A particle in a polyiamond of 28 triangles

·· ·· ▲A ▼B ▲C ·· ·· ··
·· ▲D ▼E ▲F ▼G ▲H ·· ··
·· ▼I ▲J ▼K ▲L ▼M ▲N ··
·· ▲O ▼P ▲Q ▼R ▲S ▼T ▲U
▲V ▼W ▲X ▼Y ▲Z ▼a ▲b ··

These equilateral triangles of side 1 are joined along their common edges. Bound the lowest eigenvalue λ₁ of the continuum −∇² with hard walls. How fast do the bounds converge?

Bounds are rounded outwards (lower ones down, upper ones up), and the tabulated levels μ are rounded down. Gaps and errors come from the printed numbers.

The area is 7√3, so Faber–Krahn gives λ₁ ≥ 1.498. Along the three lattice directions, chord lengths ℓ are at most (5, 4, 4) in P and R; (4, 4, 4) in Q and Y; (5, 5, 3) in F and K. Each chord costs at least π²/ℓ², |∇ψ|² is 2/3 of the three squared derivatives' sum, and no triangle, listed or not, has a smaller Σ1/ℓ² than the first, so λ₁ ≥ (2π²/3)(1/25 + 1/16 + 1/16) ≥ 1.085.

Crouzeix–Raviart functions are linear on each triangle and match only at edge midpoints. Their lowest level μ obeys μu = 16u − 4s, where s sums u over the other edges of an edge's two triangles. By Collatz–Wielandt, the largest s/u for any positive u on the 34 inner edges bounds μ from below:

edge | u | s | s/u ≤
AB | 11 | 25 + 11 = 36 | 3.273
AE | 25 | 11 + 27 + 50 = 88 | 3.520
BC | 11 | 11 + 27 = 38 | 3.455
CG | 27 | 11 + 52 + 34 = 97 | 3.593
DE | 27 | 25 + 21 + 50 = 96 | 3.556
DI | 21 | 27 + 47 = 74 | 3.524
EF | 50 | 25 + 27 + 52 + 75 = 179 | 3.580
FG | 52 | 27 + 50 + 75 + 34 = 186 | 3.577
FK | 75 | 50 + 52 + 78 + 89 = 269 | 3.587
GH | 34 | 27 + 52 + 42 = 121 | 3.559
HM | 42 | 34 + 74 + 42 = 150 | 3.572
IJ | 47 | 21 + 78 + 69 = 168 | 3.575
JK | 78 | 75 + 47 + 69 + 89 = 280 | 3.590
JP | 69 | 47 + 78 + 47 + 75 = 247 | 3.580
KL | 89 | 75 + 78 + 74 + 92 = 319 | 3.585
LM | 74 | 42 + 89 + 92 + 42 = 265 | 3.582
LR | 92 | 89 + 74 + 87 + 80 = 330 | 3.587
MN | 42 | 42 + 74 + 34 = 150 | 3.572
NT | 34 | 42 + 54 + 25 = 121 | 3.559
OP | 47 | 69 + 22 + 75 = 166 | 3.532
OW | 22 | 47 + 12 + 19 = 78 | 3.546
PQ | 75 | 69 + 47 + 87 + 65 = 268 | 3.574
QR | 87 | 92 + 75 + 65 + 80 = 312 | 3.587
QY | 65 | 75 + 87 + 34 + 37 = 233 | 3.585
RS | 80 | 92 + 87 + 54 + 53 = 286 | 3.575
ST | 54 | 34 + 80 + 53 + 25 = 192 | 3.556
Sa | 53 | 80 + 54 + 32 + 24 = 190 | 3.585
TU | 25 | 34 + 54 = 88 | 3.520
VW | 12 | 22 + 19 = 41 | 3.417
WX | 19 | 22 + 12 + 34 = 68 | 3.579
XY | 34 | 65 + 19 + 37 = 121 | 3.559
YZ | 37 | 65 + 34 + 32 = 131 | 3.541
Za | 32 | 53 + 37 + 24 = 114 | 3.563
ab | 24 | 53 + 32 = 85 | 3.542

So μ ≥ 16 − 4×97/27 = 44/27, from CG. Liu's bound 1/λ₁ ≤ 1/μ + (0.1893h)² allows for what such functions miss on triangles of side h. With h = 1 it gives λ₁ ≥ 1.539. From above, take a continuous piecewise linear ψ with these values on the lattice with h = 1/2, where dots lie on the wall:

             ·   ·   ·
           ·   3   3   ·
         ·   6   8   6   ·
       ·   7  12  13   8   ·
     ·   5  13  17  16   9   ·
       ·   9  17  20  17   9   ·
         ·  13  20  20  15   7   ·
       ·   8  16  18  16   9   3   ·
     ·   5  10  13  13   9   ·   ·   ·
   ·   2   4   7   7   6   3   ·
 ·   ·   ·   ·   ·   ·   ·   ·   ·

With Σψ² = 5480 and Σψψ′ = 14528 over neighbouring pairs, λ₁ ≤ 32(16440 − 14528)/(16440 + 14528) ≤ 1.976. On finer meshes, the same two methods give:

h | edges | μ | lower | upper | gap/upper | time
1/2 | 152 | 1.8072 | 1.7784 | 1.9666 | 9.6% | 8 ms
1/4 | 640 | 1.84550 | 1.83790 | 1.89776 | 3.2% | 20 ms
1/8 | 2624 | 1.858966 | 1.85703 | 1.87718 | 1.1% | 40 ms
1/16 | 10624 | 1.8638684 | 1.863382 | 1.870540 | 0.38% | 0.5 s (also bounding λ₂ to λ₅)

Given λ₂ ≥ 3.73 from the last mesh, Lehmann–Goerisch with 1545 quartic functions narrows this to 1.866905 ≤ λ₁ ≤ 1.866932.

Against λ₁ ≈ 1.866919, halving h divides the lower bound's error by 3.05, 2.93 and 2.80 in turn, and the upper bound's by 3.23, 3.01 and 2.83. The widest corner is 300°, where ψ grows as r^(3/5), so the factor should tend to 2^(6/5) = 2.30 rather than 4.